A sum of squares for a Heisenberg magnet on a graph of six sites and ten bonds

Site i has spin sᵢ and spin vector Sᵢ (ħ = 1). Enclose the lowest eigenvalue E₀ of
  (a) H = 3S₁·S₂ + 3S₁·S₃ − S₂·S₃ + 3S₂·S₄ + 3S₂·S₅ + 3S₂·S₆ + 3S₃·S₄ + 3S₃·S₅ + 3S₃·S₆ + 3S₅·S₆, with all spins 1/2
  (b) H = 3S₁·S₂ + 3S₁·S₃ + 2S₂·S₃ + 3S₂·S₄ + 2S₂·S₅ + 2S₂·S₆ + 3S₃·S₄ + 2S₃·S₅ + 2S₃·S₆ + 2S₅·S₆, with all spins 1/2
  (c) H = S₁·S₂ + S₁·S₃ + S₂·S₃ + S₂·S₄ + S₂·S₅ + S₂·S₆ + S₃·S₄ + S₃·S₅ + S₃·S₆ + S₅·S₆, with all spins 1/2

Bounds are rounded outwards (lower ones down, upper ones up). Percentages come from the rounded numbers as printed.

(a) The aim is to write the energy as a constant plus squares A†A, whose means cannot be negative. Write [i j] for 4Sᵢ·Sⱼ. For spins ½, [i j]² = 3 − 2[i j] and [i j][j k] + [j k][i j] = 2[i k]. H is unchanged by the site permutations (1 4), (2 3) and (5 6). Average the ground state over the group that these generate, and write ≃ between operators that then have equal means. Let K = 4H ≃ 12[1 2] − [2 3] + 12[2 5] + 3[5 6], and take
  A₁ = 3 − 2[1 5] − 2[1 6] + [5 6]
    A₁² = 36 − 24[1 5] − 24[1 6] + 12[5 6] ≃ 36 − 48[1 5] + 12[5 6]
  A₂ = 5 + [1 2] + [2 4] + [2 5] + [2 6]
    A₂² = 37 + 8[1 2] + 8[2 4] + 8[2 5] + 8[2 6] + 2[1 4] + 2[1 5] + 2[1 6] + 2[4 5] + 2[4 6] + 2[5 6] ≃ 37 + 16[1 2] + 16[2 5] + 2[1 4] + 8[1 5] + 2[5 6]
Let W = A₁² + 6A₂², and compare it with the energy term by term:
operator | coefficient in W | in 8K
[1 2] | 6·16 = 96 | 96
[2 3] | 0 | −8
[2 5] | 6·16 = 96 | 96
[5 6] | 12 + 6·2 = 24 | 24
[1 5] | −48 + 6·8 = 0 | 0
[1 4] | 6·2 = 12 | 0
1 | 36 + 6·37 = 258 | 0
So 8K ≃ W − 258 − 8[2 3] − 12[1 4]. As ⟨W⟩ ≥ 0 and each bracket is −3 or 1, 4E₀ ≥ (−258 − 8 − 12)/8 = −139/4 = −34.75.

For an upper bound, take the state with
  S₁ + S₄ (spin 1) and S₂ + S₃ (spin 1) coupled to spin 0, with scalar product −2
  the singlet S₅·S₆ = −3/4
In a group of sites at its largest spin p, Sᵢ acts as sᵢ/p times the group's spin, and an inner bond gives sᵢsⱼ. A bond between separate factors of the state gives ⟨Sᵢᶻ⟩⟨Sⱼᶻ⟩. This gives ⟨H⟩ = 3·(−1/2) + 3·(−1/2) − 1/4 + 3·(−1/2) + 3·(−1/2) + 3·(−3/4) = −17/2 = −8.5.

Hence −8.6875 ≤ E₀ ≤ −8.5, a gap of 2.2% of the trial energy's depth below the spectrum's mean (at 0). Numerically (uncertified) E₀ ≈ −8.5000, so the lower bound has all of the slack.

(b) Average as before. Let K = 4H ≃ 12[1 2] + 2[2 3] + 8[2 5] + 2[5 6], and take
  A₁ = 2 − 2[1 5] − 2[1 6] + [5 6]
    A₁² = 31 − 20[1 5] − 20[1 6] + 10[5 6] ≃ 31 − 40[1 5] + 10[5 6]
  A₂ = 12 + 4[1 2] + 4[2 3] + 4[2 4] + 3[2 5] + 2[2 6]
    A₂² = 327 + 64[1 2] + 64[2 3] + 64[2 4] + 54[2 5] + 40[2 6] + 32[1 3] + 32[1 4] + 24[1 5] + 16[1 6] + 32[3 4] + 24[3 5] + 16[3 6] + 24[4 5] + 16[4 6] + 12[5 6] ≃ 327 + 192[1 2] + 64[2 3] + 134[2 5] + 32[1 4] + 80[1 5] + 12[5 6]
Let W = 2A₁² + A₂²:
operator | in W | in 16K
[1 2] | 192 | 192
[2 3] | 64 | 32
[2 5] | 134 | 128
[5 6] | 2·10 + 12 = 32 | 32
[1 5] | 2·(−40) + 80 = 0 | 0
[1 4] | 32 | 0
1 | 2·31 + 327 = 389 | 0
So 16K ≃ W − 389 − 32[2 3] − 6[2 5] − 32[1 4]. Thus 4E₀ ≥ (−389 − 32 − 6 − 32)/16 = −459/16 = −28.6875.

For an upper bound, take the state with
  S₁ + S₄ (spin 1) and S₂ + S₃ (spin 1) coupled to spin 0, with scalar product −2
  the singlet S₅·S₆ = −3/4
This gives ⟨H⟩ = 3·(−1/2) + 3·(−1/2) + 2·(1/4) + 3·(−1/2) + 3·(−1/2) + 2·(−3/4) = −7.

Hence −7.1719 ≤ E₀ ≤ −7, a gap of 2.5% of the trial energy's depth below the spectrum's mean (at 0). Numerically E₀ ≈ −7.0000, so the lower bound has all of the slack.

(c) Average as before. Let K = 4H ≃ 4[1 2] + [2 3] + 4[2 5] + [5 6], and take
  A₁ = 3 − 2[1 5] − 2[1 6] + [5 6]
    A₁² = 36 − 24[1 5] − 24[1 6] + 12[5 6] ≃ 36 − 48[1 5] + 12[5 6]
  A₂ = 3 + [1 2] + 2[2 3] + [2 4] + [2 5] + [2 6]
    A₂² = 33 + 4[1 2] + 4[2 3] + 4[2 4] + 4[2 5] + 4[2 6] + 4[1 3] + 2[1 4] + 2[1 5] + 2[1 6] + 4[3 4] + 4[3 5] + 4[3 6] + 2[4 5] + 2[4 6] + 2[5 6] ≃ 33 + 16[1 2] + 4[2 3] + 16[2 5] + 2[1 4] + 8[1 5] + 2[5 6]
Let W = A₁² + 6A₂²:
operator | in W | in 24K
[1 2] | 6·16 = 96 | 96
[2 3] | 6·4 = 24 | 24
[2 5] | 6·16 = 96 | 96
[5 6] | 12 + 6·2 = 24 | 24
[1 5] | −48 + 6·8 = 0 | 0
[1 4] | 6·2 = 12 | 0
1 | 36 + 6·33 = 234 | 0
So 24K ≃ W − 234 − 12[1 4]. Thus 4E₀ ≥ (−234 − 12)/24 = −41/4 = −10.25.

For an upper bound, take the state with
  S₁ + S₄ (spin 1) and S₂ + S₃ (spin 1) coupled to spin 0, with scalar product −2
  the singlet S₅·S₆ = −3/4
This gives ⟨H⟩ = −1/2 − 1/2 + 1/4 − 1/2 − 1/2 − 3/4 = −5/2 = −2.5.

Hence −2.5625 ≤ E₀ ≤ −2.5, a gap of 2.5% of the trial energy's depth below the spectrum's mean (at 0). Numerically E₀ ≈ −2.5000, so the lower bound has all of the slack.